The ground-state spin of Fe₈ as a sulfide-bridged doubly bridged double cubane

Sites 1, 2, 7, 8 are Fe³⁺ (s = 5/2); sites 3, 4, 5, 6 are Fe²⁺ (s = 2). H = Σ J Sᵢ·Sⱼ over 14 bonds (model values, cm⁻¹):
J = 200 on 1–2, 1–3, 2–3, 6–7, 6–8, 7–8
J = 150 on 3–4, 4–5, 5–6
J = 100 on 1–4, 2–4, 3–6, 5–7, 5–8
Without diagonalizing, which total spin from 0 to 18 has the least energy E(S)? M is the total Sᶻ.

Bounds are rounded outwards (lower ones down, upper ones up). Differences and the percentage come from the printed bounds.

Lieb–Mattis fails on the loop 1–2–3–1, with its 3 antiferromagnetic bonds. A best collinear state turns 2, 3, 5, 7 down and frustrates 1–4, 2–3, 5–7, 6–8, for an energy −10700 + 2×3000 = −4700 and |M| = 0.

S(A) sums the spins on the sites A, and a ⊗ b → c gives the sizes of two spins and of their sum. In a coupled state Sᵢ acts as gᵢS(A) (projection theorem), with g = 1 at first. Joining A to B adds the energy K times the product S(A)·S(B), where K = Σ J gᵢgⱼ over the bonds between them:
  Align S(3,5) to 4: g = 1/2.
  S₁ with S₂, 5/2 ⊗ 5/2 → 1: product (2 − 8.75 − 8.75)/2 = −7.75, K = 200, energy −1550; g scales by 1/2 and 1/2.
  S₇ with S₈, 5/2 ⊗ 5/2 → 1: product (2 − 8.75 − 8.75)/2 = −7.75, K = 200, energy −1550; g scales by 1/2 and 1/2.
  S(3,5) with S₄, 4 ⊗ 2 → 2: product (6 − 20 − 6)/2 = −10, K = 2×150×(1/2) = 150, energy −1500; g scales by (20 − 10)/6 = 5/3 and −2/3.
  S(3,4,5) with S(7,8), 2 ⊗ 1 → 3: product (12 − 6 − 2)/2 = 2, K = 2×100×(1/2)×(5/6) = 250/3, energy 500/3; g scales by (6 + 2)/12 = 2/3 and 1/3.
  S(1,2) with S(3,4,5,7,8), 1 ⊗ 3 → 2: product (6 − 2 − 12)/2 = −4, K = 2×200×(1/2)×(5/9) + 2×100×(−4/9)×(1/2) = 200/3, energy −800/3; g scales by (2 − 4)/6 = −1/3 and 4/3.
  S(1…5,7,8) with S₆, 2 ⊗ 2 → 0: product (0 − 6 − 6)/2 = −6, K = 100×(20/27) + 150×(20/27) + 2×200×(2/9) = 7400/27, energy −14800/9.
So min E ≤ −2×1550 − 1500 + 500/3 − 800/3 − 14800/9 = −57100/9, with S = 0. A matrix-product state certifies E(0) ≤ −6426.8. Any sector with a lower bound above that is out.

Split H − 400M into solvable pieces, whose minima add up to a lower bound. M′ is a piece's own M:
  150 S₄·S₅ − 200M′ is least at 2 ⊗ 2 → 1: 150×(−5) − 200×1 = −950
  50 S₃·S(4,6) is least at 2 ⊗ 4 → 2: 50×(−10) = −500; likewise S₆·S(3,5)
  50 S(1,2,3)² − 200M′ is least at spin 1: 50×2 − 200×1 = −100; likewise S(6,7,8)²
  50 S(1,2,3,4)² − 200M′ is least at spin 1: 50×2 − 200×1 = −100; likewise S(5,6,7,8)²
Bonds in several pieces get their full J: 2×100 = 200 on 1–2, 1–3; 100 + 50 = 150 on 3–4; 2×50 = 100 on 3–6 (and bonds equivalent by symmetry). The pieces' fields total 2×200 = 400 on every site. Subtract the squares' s(s+1) terms, 5300. The sum is −950 − 2×500 − 2×100 − 2×100 − 5300 = −7650, so at M = S, E(S) ≥ −7650 + 400S. That reaches −6426.8 at S ≈ 3.06, and excludes S ≥ 4.

A moment bound minimizes ⟨H⟩ requiring only ⟨O†O⟩ ≥ 0 for spin polynomials O of a given degree (at degree 3, scalars and vectors on connected sites), and that S² acts as S(S+1) in the moments used. Optimality adds two facts about a sector's lowest state: ⟨[H, Sᵢ·Sⱼ×Sₖ]⟩ = 0, and ⟨[O, [H, O]]⟩ ≥ 0 for O = Σ c Sᵢ·Sⱼ. Certified bounds on E(S) (costs are for S = 0), with a dash where one wasn't run:
S | multiplets | degree 1 (10 moments, <0.1 s) ≥ | degree 2 (109, <0.1 s) ≥ | + optimality (109, 0.2 s) ≥ | + degree 3 (499, 2 s) ≥ | trial ≤
0 | 1650 | −7100.1 | −6440.3 | −6438.1 | −6431.0 | −6426.8
1 | 4735 | −7012.9 | −6348.9 | −6343.2 | −6329.2 | −6327.1
2 | 7221 | −6838.5 | −6162.2 | – | – | –
3 | 8844 | −6576.9 | −5881.7 | – | – | –
The spins not listed are already excluded.

Degree 1 removes none; degree 2 removes S = 1, 2 and 3. E(0) is enclosed to 4.2 cm⁻¹ (0.065% of 6426.8). So the ground state has S = 0, as the collinear state suggests. The lowest level of another spin lies between −6329.2 + 6426.8 = 97.6 and −6327.1 + 6431 = 103.9 cm⁻¹ higher.

Uncertified, symmetrized ⟨Sᵢ·Sⱼ⟩ at S = 0 in the last relaxation (trial state in brackets), for one bond of each symmetry class: −7.94 (−7.75) on 1–2, −1.24 (−1.41) on 1–3, 0.77 (0.88) on 1–4, −4.63 (−4.54) on 3–4, −4.14 (−4.06) on 3–6, −5.16 (−5.21) on 4–5.